Diffusion coefficient of a lattice gas whose particles have two internal states

Each site of an infinite chain is empty (0) or holds one particle, in state X or Y. Strings of adjacent sites change at these rates:
X0 ⇌ 0X: 1 both ways
XY ⇌ YX: 2 both ways
X0 ⇌ 0Y: 1 forward, 2/3 back
0X ⇌ Y0: 1 forward, 2/3 back
In equilibrium the sites are independent, and 0, X, Y have probabilities 2/7, 2/7, 3/7. Particles are conserved, so there is no gap: if nothing else is conserved, hydrodynamics predicts that a wave of small wave number k relaxes at the rate Dk². Bound the Green–Kubo coefficient D.

Bounds are rounded outwards (lower ones down, upper ones up). Percentages come from the printed bounds, and the one after “at least” is rounded down.

The density is 5/7, and the particle number's variance per site is χ = 10/49. By the Varadhan–Spohn formula, Dχ is the infimum of ΣPc(d + δG)². The sum is over the forward moves, of probability P, rate c and particle displacement d, and δG is the change in any weighted count G of local patterns. G = 0 gives Dχ ≤ (4/49) + (4/49) + (4/49) = 12/49, so D ≤ 6/5.

Upper bounds. Let N count a pattern, with * for any site. Scaling one count optimally removes b²/A, where b = ΣPc·d·δG and A = ΣPc·δG². For G = N(XY) − N(YX), the flux Pc splits by (d, δG), apart from (0, 0), as (−1, −1): 60/2401, (−1, 0): 104/2401, (−1, 1): 32/2401, (0, −2): 48/2401, (0, −1): 240/2401, (1, −1): 32/2401, (1, 0): 24/343, (1, 1): 156/2401, (1, 2): 36/2401. The distinct gains from a pattern of up to 3 sites that contains no 0, alone or less its mirror image:
G | b | A | D ≤
N(XY) | 16/343 | 488/2401 | 1.148
N(XXY) | 32/2401 | 0.09275 | 1.191
N(XYY) | 48/2401 | 0.1116 | 1.183
N(XY) − N(YX) | 32/343 | 856/2401 | 1.081
N(XXY) − N(YXX) | 64/2401 | 0.09574 | 1.164
N(XYY) − N(YYX) | 96/2401 | 0.1454 | 1.147
Together, N(XY) − N(YX), N(X*Y) − N(Y*X) and N(XXY) − N(YXX) have A = [[856/2401,−432/2401,368/16807], [−432/2401,1024/2401,0.08949], [368/16807,0.08949,0.09574]] and b = (32/343, 0, 64/2401). The weights −A⁻¹b = (−0.310, −0.108, −0.106) remove b·A⁻¹b, and give D ≤ 1.045.

Lower bounds. Take other reversible rates a, of either sign, on the same moves, such that forward minus backward rates in a window equal h(window less its last site) − h(window less its first). Then ΣPa·δG = 0 for every G, and Cauchy–Schwarz gives Dχ ≥ (ΣPad)²/Σ(Pa²/c).
With each rule padded to 2 sites, take a = 3 for X0→0X, 5 for XY→YX, 6 for X0→0Y, −6 for 0X→Y0. Then h = 9[X] + 4[Y], where brackets test a pattern. So Dχ ≥ (60/49)²/(57/7), and D ≥ 120/133.
With each rule padded to 4 sites, take a = 19 for 0X00→00X0, 14 for 0X0X→00XX, 12 for 0X0Y→00XY, 14 for XX00→X0X0, 9 for XX0X→X0XX, 7 for XX0Y→X0XY, 12 for YX00→Y0X0, 7 for YX0X→Y0XX, 5 for YX0Y→Y0XY, 8 for 0XY0→0YX0, 10 for 0XYX→0YXX, 10 for 0XYY→0YXY, 10 for XXY0→XYX0, 12 for XXYX→XYXX, 12 for XXYY→XYXY, 10 for YXY0→YYX0, 12 for YXYX→YYXX, 12 for YXYY→YYXY, 18 for 0X00→00Y0, 24 for 0X0X→00YX, 21 for 0X0Y→00YY, 12 for XX00→X0Y0, 18 for XX0X→X0YX, 15 for XX0Y→X0YY, 12 for YX00→Y0Y0, 18 for YX0X→Y0YX, 15 for YX0Y→Y0YY, −18 for 00X0→0Y00, −12 for 00XX→0Y0X, −12 for 00XY→0Y0Y, −24 for X0X0→XY00, −18 for X0XX→XY0X, −18 for X0XY→XY0Y, −21 for Y0X0→YY00, −15 for Y0XX→YY0X, −15 for Y0XY→YY0Y. Then h = 37[*X*] − 11[*XX] − 13[*XY] + 12[*Y*] + 4[*YX] + 2[*YY] − [X*X] + 4[X*Y] − 11[XX*] + 12[XXX] + 9[XXY] + 4[XY*] − 5[XYX] − 8[XYY] + 4[Y*X] + 4[Y*Y] − 13[YX*] + 9[YXX] + 11[YXY] + 2[YY*] − 8[YYX] − 6[YYY]. So Dχ ≥ (1220/343)²/(22212/343), and D ≥ 0.9572.

Optimizing over all patterns, or all such rates, within a window:
sites | independent choices of a | D ≥ | D ≤ | seconds
2 | 2 | 0.9023 | 1.081 | <0.01
3 | 2 | 0.9023 | 1.041 | 0.01
4 | 8 | 0.9588 | 1.025 | 0.08
5 | 16 | 0.9623 | 1.017 | 0.8
6 | 54 | 0.9836 | – | 0.5

So 0.9836 ≤ D ≤ 1.017, a width of 3.3% of the upper bound. The uncorrelated estimate G = 0 is too high by at least 17%. With the same rates at other densities (a on 5 sites, G on 4):
density | bound from G = 0 | D ≥ | D ≤
5/23 | 1.200 | 1.163 | 1.167
5/11 | 1.200 | 1.099 | 1.115
15/17 | 1.200 | 0.7782 | 0.9287
45/47 | 1.200 | 0.6371 | 0.8694